A strict-correlation bound on the ground state of four electrons hopping on 10 sites of a honeycomb lattice

A finite lattice model has four spin-polarized electrons, at most one per site. Along two unit vectors at 60°, the sites are A (2,0), B (2,1), C (3,1), D (0,2), E (1,2), F (3,2), G (4,2), H (1,3), J (2,3), K (0,4):

    A
     B C
  D E   F G
     H J
    K

The gate-screened pair energy 120(1/r − 1/√(r² + 9)) is rounded to w = 82, 35, 27, 15, 12, 8, 6 at squared distances r² = 1, 3, 4, 7, 9, 12, 16. A trap 4r² around E gives the rounded site energies v = A 12, B 4, C 12, D 4, E 0, F 16, G 36, H 4, J 12, K 12. With n_i counting the particles on site i, the Hamiltonian is Ĥ = T + Σ v_i n_i + W, where W is the total repulsion and T hops with amplitude −t = −8 along the bonds AB, BC, BE, CF, DE, EH, FG, FJ, HJ, HK. E₀ is its lowest eigenvalue.

Bounds are rounded outwards (lower ones down, upper ones up). Gaps come from the printed numbers.

The pair energies are
   B  C  D  E  F  G  H  J  K
A 82 35 27 35 15  8 15 12  8
B    82 35 82 35 15 35 27 15
C       15 35 82 35 27 35 12
D          82 12  6 35 15 27
E             27 12 82 35 35
F                82 35 82 15
G                   15 35  8
H                      82 82
J                         35

Upper bounds. Without hopping, a best configuration (list of occupied sites) is ADFK, with repulsion 27 + 15 + 8 + 12 + 27 + 15 = 104 and site energy 44, so E₀ ≤ 148. A trial vector from diagonalizing 210 states gives E₀ ≤ 129.35, with ⟨n⟩ = A 0.89, B 0.10, C 0.04, D 0.92, E 0.08, F 0.48, G 0.44, H 0.10, J 0.04, K 0.89 (rounding makes them total 3.98). Gaps are relative to the 18.65 that hopping gains.

Lower bounds. For any potential u, Ĥ = (T + Σ (v_i + u_i) n_i) + (W − Σ u_i n_i). The first part describes free fermions, and is at least the sum of its lowest filled levels, which are rounded down here. The second is classical, and is at least its minimum over the 210 configurations.
1. Take u = 0. The filled levels sum to −13.89 − 4.00 − 1.33 + 4.56 = −14.66. The classical minimum is 84, at ADGK. So E₀ ≥ 69.34 (gap 322%).
2. Take u = −v, which leaves bare hopping. The filled levels sum to −18.46 − 12.29 − 11.32 − 4.52 = −46.59. The classical minimum is 104 + 44 = 148, at ADFK (tied with ADGK). So E₀ ≥ 101.41 (gap 150%).
3. Take the mean field of the trial occupations, Σ_{j≠i} w_ij ⟨n_j⟩, rounded and shifted: u = (0, 99, 68, 14, 118, 33, 9, 99, 68, 0). The filled levels sum to 11.28 + 11.29 + 17.35 + 37.44 = 77.36. The classical minimum is 206 − 294 = −88, at BEGJ (tied with CEGH). So E₀ ≥ −10.64 (gap 751%).
4. Maximize over u, which is Kohn–Sham theory with the strictly correlated functional, and round: u = (26, 53, 43, 34, 61, 25, 0, 53, 43, 26). The filled levels sum to 27.79 + 33.12 + 34.66 + 36.06 = 131.63. The classical minimum is 139 − 146 = −7, at ACDJ (tied with ADFK, ADGH, AEGK, BDGK and CDJK). So E₀ ≥ 124.63 (gap 25%).

Before u is rounded, mixtures of the free ground states and of the classical minima share one density, A 0.79, B 0.17, C 0.07, D 0.87, E 0.13, F 0.45, G 0.48, H 0.17, J 0.07, K 0.79 (uncertified; rounding makes them total 3.99). The determinant of the filled levels is itself a trial state, with energy at most 134.3. The gap of 4.72 has two sources: the trial vector lies 1.60 above step 4's sum of levels and 3.12 above its classical minimum. Eight of the vector's likeliest configurations are
configuration | repulsion W | Σu | W − Σu above its minimum | probability
ADFK | 27 + 15 + 8 + 12 + 27 + 15 = 104 | 111 | 0 | 0.376
ADGK | 27 + 8 + 8 + 6 + 27 + 8 = 84 | 86 | 5 | 0.286
ADGH | 27 + 8 + 15 + 6 + 35 + 15 = 106 | 113 | 0 | 0.051
BDGK | 35 + 15 + 15 + 6 + 27 + 8 = 106 | 113 | 0 | 0.051
ADFH | 27 + 15 + 15 + 12 + 35 + 35 = 139 | 138 | 8 | 0.034
BDFK | 35 + 35 + 15 + 12 + 27 + 15 = 139 | 138 | 8 | 0.034
AEGK | 35 + 8 + 8 + 12 + 35 + 8 = 106 | 113 | 0 | 0.034
ACDK | 35 + 27 + 8 + 15 + 12 + 27 = 124 | 129 | 2 | 0.031

Changing the hopping, with u optimized anew and each gap relative to that hopping's gain:
t | E₀ ≥, with u = 0 | E₀ ≥, best u | E₀ ≤ | gap
2 | 94.0 | 144.959 | 145.180 | 7.8%
5 | 84.7 | 136.42 | 138.38 | 20%
8 | 69.3 | 124.63 | 129.35 | 25%
15 | 30.5 | 93.48 | 102.75 | 20%
50 | −170.8 | −97.15 | −73.63 | 11%
200 | −1042.8 | −961.39 | −931.19 | 2.8%